Classical Heisenberg spins on the honeycomb lattice, with J₁ and J₂

The infinite honeycomb lattice consists of the integer points (x, y) with x − y not divisible by 3, with metric R² = x² + xy + y². Each site has a classical unit vector S in three dimensions, and H = Σ J Sᵢ·Sⱼ, counting each pair once, with couplings labelled by symmetry class.

class | R² | example | pairs per site
1 | 1 | (1,0) to (0,1) | 3/2
2 | 3 | (2,0) to (0,1) | 3

Bound the ground-state energy per site, E₀, for (J₁, J₂) = (5, 1), (4, 1), (−5, 1) and (10, 1).

Decimal bounds are rounded outwards (lower ones down, upper ones up). The field that saturates the spins is rounded up, and gaps come from the printed bounds.

The Luttinger–Tisza method relaxes |S| = 1 on every site to ⟨|S|²⟩ = 1 on average. The energy is then a quadratic form in Fourier modes, so E₀ ≥ min λ(k), where λ is the lowest eigenvalue of Λ = ½ Σ J e^(ik·r), summed over the separations r from one sublattice to another. Here k·r = ux + vy, and the sublattices are those of (0,1) and (1,0). The nonzero upper entries are
Λ₁₁ = Λ₂₂ = J₂(cos(2u−v) + cos(u+v) + cos(u−2v))
Λ₁₂ = (1/2)J₁(e^(i(u−v)) + e^(iv) + e^(−iu))

Symmetric points of the zone, with some exact eigenvalues, are:
k₁ = (0°, 0°): (6J₂ − 3J₁)/2, (3J₁ + 6J₂)/2
k₂ = (120°, 0°): −3J₂/2 (×2)
k₃ = (120°, 60°): (−J₁ − 2J₂)/2, (J₁ − 2J₂)/2

For (5, 1), in terms of each class's mean C = ⟨Sᵢ·Sⱼ⟩, the energy per site is E = (15/2)C₁ + 3C₂ ≥ −21/2. A squared sum of the spins a, b, c, … of a cluster is never negative, and averaging it over the cluster's symmetry images constrains these means. Brackets give the classes of its pairs. Elaborate squares can do better than simple ones, but are listed only where they match the best bound from λ.
On the triangle a (1,0), b (2,0), c (0,1) [ab, ac in class 1; bc in 2], ⟨|2a + b + c|²⟩ = 6 + 8C₁ + 2C₂, so L₁ = 3 + 4C₁ + C₂ ≥ 0.
On the centred triangle a (1,−1), b (1,0), c (2,0), d (0,1) [ab, bc, bd in 1; ac, ad, cd in 2], L₂ = ⟨|a + 2b + c + d|²⟩ = 7 + 12C₁ + 6C₂ ≥ 0. So E + 39/8 = (3/4)L₁ + (3/8)L₂ ≥ 0.
In floating point, λ = −9/2, −3/2, −7/2 at the symmetric points. The least found is −37/8, at k = (32.7°, −13.8°). A grid of N steps along each reciprocal period misses at most B(2π/N)²/8, where B sums bounds on Λ's second derivatives in those phases. With B = 22/3, the grids N = 8, 64, 8192 (refined only where needed, in interval arithmetic) have the least λ = −4.6213, −4.6250, −37/8, and so prove E₀ ≥ −5.19, −4.6339, −4.6251, in 2 s.
Coplanar spins at azimuth k·r + φ on the site at r (one φ for each sublattice), with k = (0°, −41.4°), φ = (0°, 180°), all at polar angle 90° (as whenever none is given), have C = (−0.833407, 0.541852) and E ≤ −4.6249. So −4.6251 ≤ E₀ ≤ −4.6249. Relative to the size of the upper bound, the gaps were 127% (bonds), 5.4% (squares) and 0.0043% (Luttinger–Tisza, all from the grid and rounding). The lower bound used only ⟨|S|²⟩ = 1, so it holds for every mode. The uniform mode has eigenvalue 21/2, so at magnetization M, E ≥ −4.6251 + 15.1251M², and a field h ≥ 30.26, which adds −hM, saturates the spins.

For (4, 1), E = 6C₁ + 3C₂ ≥ −9. Better, E + 7/2 = (1/2)L₂ ≥ 0.
Here λ = −3, −3/2, −3 at the symmetric points. The least found is −7/2, at k = (60°, 0°).
Coplanar spins with k = (0°, 60°), φ = (0°, 180°) have C = (−2/3, 1/6) and E = −7/2. So E₀ = −7/2. The gaps were 157% (bonds) and 0 (squares).

For (−5, 1), E = −(15/2)C₁ + 3C₂ ≥ −21/2.
On the sites of L₁, ⟨|2a − b − c|²⟩ = 6 − 8C₁ + 2C₂, so L₃ = 3 − 4C₁ + C₂ ≥ 0.
On the sites of L₂, L₄ = ⟨|a − 2b + c + d|²⟩ = 7 − 12C₁ + 6C₂ ≥ 0. So E + 39/8 = (3/4)L₃ + (3/8)L₄ ≥ 0.
Here λ = −9/2, −3/2, −7/2 at the symmetric points. The least found is −37/8, at k = (32.7°, −13.8°). With B = 22/3, the grids N = 8, 64, 8192 have the least λ = −4.6213, −4.6250, −37/8, and so prove E₀ ≥ −5.19, −4.6339, −4.6251, in 2 s.
Coplanar spins with k = (0°, −41.4°), φ = (0°, 0°) have C = (0.833407, 0.541852) and E ≤ −4.6249. So −4.6251 ≤ E₀ ≤ −4.6249. The gaps were 127% (bonds), 5.4% (squares) and 0.0043% (Luttinger–Tisza, all from the grid and rounding).

For (10, 1), E = 15C₁ + 3C₂ ≥ −18. Better, E + 12 = 3L₁ + 3(1 + C₁) ≥ 0.
Here λ = −12, −3/2, −6 at the symmetric points. The least found is −12, at k₁.
Collinear spins with k = (0°, 0°), φ = (0°, 180°) have C = (−1, 1) and E = −12. So E₀ = −12. The gaps were 50% (bonds) and 0 (squares).